A donor in a parabolic wire

The confinement has ω_x = 2 and ω_y = 2. In effective atomic units and without spin, H = ½p² + 2x² + 2y² − 1/r. Enclose E, the lowest level with L_z = m = 1 and odd parity under z → −z, in the 3D continuum.

Bounds, including intermediate ones, are rounded outwards (lower ones down, upper ones up). Gaps and percentages come from the printed numbers.

Expanded, H = H₀ − 1/r with H₀ = ½p² + 2ρ², where ρ² = x² + y². Its transverse frequency is 2. Its spectrum in the sector starts at E₀ = 2·2 = 4.

Dropping the harmonic terms leaves the Coulomb level n = 3, so E ≥ −1/18. The tangent 2ρ² ≥ 1.9974 − 0.49875/ρ² turns |m| = 1 into 0.05 and n into 2.05, so E ≥ 1.8784. Giving 0.075p² to the attraction puts its level n = 3 at −(1/18)/0.15. Then H₀ − 0.075p² starts at 4·√0.85 ≥ 3.6878. Together, E ≥ 3.3174. From above, the trial function r² e^(−λr) with nℓ = 3d has ⟨H⟩ = 0.5λ² − (1/3)λ + 16/λ², and λ = 2.5 gives E ≤ 4.8517.

To prove E ≥ ε, show that H − ε has no negative eigenvalue. For a share t of the kinetic energy, write H − ε = [t(p² + λ²)/2 − 1/r] + W. The bracket is diagonal in the Sturmians, which are Coulomb functions with the common exponent λ and ⟨1/r⟩ = 1. Its entries are tλn − 1, with n = radial nodes + ℓ + 1, so only the first few are negative. If W ≥ 0, then W ≥ WP(PWP)⁻¹PW for any projector P (Aronszajn), and with P on a few Sturmians that leaves a finite matrix. For one function φ, with w = ⟨s, Wφ⟩ on each Sturmian s, the determinant changes sign, so that one negative eigenvalue is lifted, if ⟨φ, Wφ⟩ + Σw²/(tλn − 1) < 0. Sturmians left out of a table have w = 0.

Take t = 0.12, λ = 2.5 and ε = 3.37. Then H₀ − 0.06p² starts at 4·√0.88 ≥ 3.7523. That is at least ε + tλ²/2 = 3.745, so W ≥ 0. For the single Sturmian φ with nℓ = 3d,
  Wφ = [6.6/r − 6.495 + 2ρ²]φ.
The table has each operator's element between s and φ at λ = 1. By scaling, w is their sum with the weights −6.495/2.5 = −2.598 and 2/2.5³ = 0.128, plus 6.6 for s = φ.
s (nℓ) | overlap | ρ² | w | tλn − 1 | w²/(tλn − 1)
3d | 3 | 24 | 1.878 | −0.1 | −35.27
4d | −√6/2 | −12√6 | −0.5805 | 0.2 | 1.685
5d | 0 | 24√21/7 | 2.011 | 0.5 | 8.088
5g | 0 | −30√14/7 | −2.053 | 0.5 | 8.430
6d | 0 | −6√14/7 | −0.4105 | 0.8 | 0.2106
6g | 0 | 6√35/7 | 0.6491 | 0.8 | 0.5267
The last column and ⟨φ, Wφ⟩ = 1.878 add up to −14 < 0. That lifts the bracket's only negative entry, so E ≥ 3.37.

Now P takes all Sturmians with n ≤ N. The upper bound is Rayleigh–Ritz's in the same shells, with its own λ, and both are checked in interval arithmetic.
N | functions | λ | t | lower | upper | gap/binding | seconds, given λ
3 | 1 | 2.7 | 0.1 | 3.43 | 4.9 | 5.1 | 0.01
4 | 2 | 3.5 | 0.069 | 3.43 | 4.63 | 4.2 | 0.01
5 | 4 | 2.9 | 0.077 | 3.51 | 4.12 | 2.1 | 0.01
7 | 9 | 2.9 | 0.069 | 3.55 | 3.90 | 1.2 | 0.01
9 | 16 | 4 | 0.039 | 3.59 | 3.82 | 0.80 | 0.01
12 | 30 | 3 | 0.053 | 3.653 | 3.763 | 0.38 | 0.01
16 | 56 | 4 | 0.031 | 3.680 | 3.730 | 0.17 | 0.02
22 | 110 | 4 | 0.029 | 3.7055 | 3.7173 | 0.041 | 0.02
30 | 210 | 4 | 0.028 | 3.7126 | 3.71454 | 0.0068 | 0.08
42 | 420 | 5 | 0.0197 | 3.714114 | 3.714210 | 3.4e-4 | 0.7
53 | 676 | 5 | 0.0196 | 3.7141918 | 3.7141977 | 2.1e-5 | 2
The binding energy obeys 0.2858023 ≤ E₀ − E ≤ 0.2858082, and relative gaps use its lower end. The earlier lower bounds fall short of the best upper one by 1320% (free atom), 642% (tangent), 139% (shared kinetic energy) and 120% (one-function projection).

Keeping only the lowest angular momenta, at N = 30 and the same λ, with t searched afresh:
max ℓ | its weight in ψ at N = 53 (uncertified) | lower | upper
2 | 0.4112 | 3.40 | 4.54
4 | 0.2895 | 3.52 | 4.06
6 | 0.1547 | 3.58 | 3.88
8 | 0.0760 | 3.626 | 3.802
10 | 0.0362 | 3.648 | 3.763

The best Ritz function's moments (uncertified), with the first trial's in brackets, are ⟨1/r⟩ ≈ 0.454 (0.833), ⟨ρ²⟩ ≈ 0.985 (1.28) and ⟨z²⟩ ≈ 7.64 (0.960).

Other levels, bounded the same way:
sector | level | lower | upper | level − E ≥ | ≤
m = 0, even in z | 1 | 0.71920 | 0.71921 | −2.99500 | −2.99498
m = 0, odd in z | 1 | 1.66429 | 1.66431 | −2.04991 | −2.04988
m = 1, even in z | 1 | 3.21215 | 3.21219 | −0.50205 | −0.50200

The sector's lowest level of H + gρ² is concave in g, and its slope is the mean ⟨ρ²⟩. So the chords between lower bounds at ±g and E ≤ 3.7141977 enclose that mean.
g | lower at g | lower at −g | mean ≥ | ≤
0.6 | 4.2671537 | 3.0713480 | 0.92 | 1.08
0.06 | 3.7728764 | 3.6546329 | 0.977 | 0.993
0.006 | 3.7200989 | 3.7082752 | 0.9835 | 0.9871